A correlation in the Ising ferromagnet in a field on the edge-decorated honeycomb lattice

The infinite edge-decorated honeycomb lattice has sites A to E in each cell (x,y). The bonds are A–B, A–C, A–E(0,−1), B–D(−1,0), C–D, D–E and their translates, where a bare letter means cell 0. Each site has a spin + or −, and δᵢⱼ is 1 for equal spins and 0 otherwise, while uᵢ is 1 for + and 0 for −. The Boltzmann weight has a factor (5/2)^δᵢⱼ for each bond and 2^uᵢ for each site. Up to a shift of the energy's zero, that is H = −ΣJσᵢσⱼ − hΣσᵢ with βJ = 0.458 and βh = 0.347. Bound ⟨δᵢⱼ⟩ on sites A and E(0,−1), averaged over the lattice's symmetries, in any periodic Gibbs state.

Bounds are rounded outwards (lower ones down, upper ones up), and the gaps between them come from the printed numbers.

Averaging over lattice symmetries keeps a state Gibbs. In a Gibbs state any finite set of free sites has Boltzmann probabilities given its boundary (the Dobrushin–Lanford–Ruelle equations), but the boundary's distribution is unknown. So any quantity's average lies between its least and greatest conditional mean, and terms that average to zero by symmetry may be added to it first. The tables give these conditional means, with one boundary state for each distinct row of means, and in each ⟨X⟩ is the wanted average.

Let site 0 = B be free, with the boundary 1 = A, 2 = D(−1,0). Take X = (δ₀₁ + δ₀₂)/2.
boundary | odds +:− | X
++ | 25:2 | 25/27
+− | 2:1 | 1/2
−− | 8:25 | 25/33
X is least at +−, so ⟨X⟩ ≥ 1/2. X is greatest at ++, so ⟨X⟩ ≤ 25/27.

Let sites 0 = A and 1 = B be free, with the boundary 2 = C, 3 = E(0,−1), 4 = D(−1,0). Take X = δ₀₁, Y = (δ₁₂ + δ₁₃)/2, V = δ₂₃ and W = (δ₀₂ + δ₀₃ + δ₁₄)/3. By symmetry ⟨Y⟩ = ⟨V⟩ and ⟨X⟩ = ⟨W⟩.
boundary | odds ++:+−:−+:−− | X | Y | V | W | X − (60/59)(Y − V) + (71/22)(X − W) | X − (30/77)(Y − V) + (49/32)(X − W)
+++ | 125:10:4:2 | 127/141 | 43/47 | 1 | 133/141 | 0.850 | 0.8687
++− | 250:125:8:25 | 275/408 | 43/68 | 1 | 25/34 | 0.850 | 0.723
+−+ | 50:4:10:5 | 55/69 | 1/2 | 0 | 43/69 | 0.850 | 0.8686
+−− | 40:20:8:25 | 65/93 | 1/2 | 0 | 46/93 | 0.84979 | 0.817
−−+ | 200:16:250:125 | 325/591 | 47/197 | 1 | 400/591 | 0.915 | 0.652
−−− | 32:16:40:125 | 157/213 | 47/71 | 1 | 157/213 | 1.081 | 0.8688
X − (60/59)(Y − V) + (71/22)(X − W) is least at +−−, so ⟨X⟩ ≥ 0.8497. X − (30/77)(Y − V) + (49/32)(X − W) is greatest at −−−, so ⟨X⟩ ≤ 0.8688.

Let sites 0 = D(−1,0), 1 = A and 2 = B be free, with the boundary 3 = C(−1,0), 4 = E(−1,0), 5 = C, 6 = E(0,−1). Take X = (δ₀₂ + δ₁₂)/2, Y = u₂, V = (u₃ + u₄ + u₅ + u₆)/4 and W = (δ₀₃ + δ₀₄ + δ₁₅ + δ₁₆)/4. By symmetry ⟨Y⟩ = ⟨V⟩ and ⟨X⟩ = ⟨W⟩.
boundary | X | Y | V | W | X + (19/30)(Y − V) − (22/63)(X − W) | X + (16/43)(Y − V) − (1/15)(X − W)
++++ | 0.8907 | 0.9024 | 1 | 0.9558 | 0.852 | 0.8587
+++− | 0.821 | 86/101 | 3/4 | 439/606 | 0.852 | 0.852
++−− | 0.65862 | 129/176 | 1/2 | 555/704 | 0.85146 | 0.754
+−+− | 95/123 | 32/41 | 1/2 | 1/2 | 0.855 | 0.8586
+−−− | 85/127 | 80/127 | 1/4 | 0.589 | 0.882 | 0.805
−−−− | 0.688 | 0.449 | 0 | 0.738 | 0.990 | 0.858
X + (19/30)(Y − V) − (22/63)(X − W) is least at ++−−, so ⟨X⟩ ≥ 0.8514. X + (16/43)(Y − V) − (1/15)(X − W) is greatest at ++++, so ⟨X⟩ ≤ 0.8587.

Using every such identity gives a linear program for the boundary states' probabilities. Each row below adds one set of free sites, which replaces any that it contains. Gaps are relative to |⟨δᵢⱼ⟩ − 1/2|, the distance from random states, which is 0.352 at the last row's midpoint.
region added | unknowns | ⟨δᵢⱼ⟩ ≥ | ⟨δᵢⱼ⟩ ≤ | gap | time
each single site | 7 | 0.847 | 0.898 | 14% | 0.02 s
A, B | 6 | 0.851 | 0.866 | 4.3% | 0.01 s
A, B, C | 6 | 0.8517 | 0.8587 | 2.0% | 0.01 s
D(−1,0), A, B | 13 | 0.8517 | 0.8587 | 2.0% | 0.02 s
E(0,−1), A, B, C | 11 | 0.8517 | 0.8587 | 2.0% | 0.02 s
C(−1,0), D(−1,0), A, B, C | 14 | 0.8520 | 0.8535 | 0.43% | 0.03 s
C(−1,0), D(−1,0), E(−1,0), A, B, C | 16 | 0.85208 | 0.85254 | 0.13% | 0.04 s
E(0,−1), C(−1,0), D(−1,0), E(−1,0), A, B, C | 7 | 0.85208 | 0.85254 | 0.13% | 0.01 s
E(1,−2), C(0,−1), D(0,−1), E(0,−1), A(1,−1), B(1,−1), A, B | 27 | 0.85210 | 0.85254 | 0.13% | 0.1 s
E(0,−1), E(1,−1), A, B, C, D, A(1,0), B(1,0), C(1,0) | 47 | 0.852139 | 0.852197 | 0.016% | 0.4 s

In row 9, the range is [0.7560, 0.8645] from one region and its own symmetries alone, [0.8521, 0.8526] with identities between single sites and the same with those between pairs. The largest shifts, in total variation, that each neighbour alone can cause in a site's distribution sum to as much as 3×7/18 ≈ 1.17, so Dobrushin's criterion does not apply. With the weight (5/2)^(δᵢⱼ) changed to w^(δᵢⱼ), row 9 gives [0.6505, 0.6506] at w = 4/3, [0.7260, 0.7263] at w = 5/3, [0.9441, 0.9444] at w = 4 and [0.9780, 0.9782] at w = 6.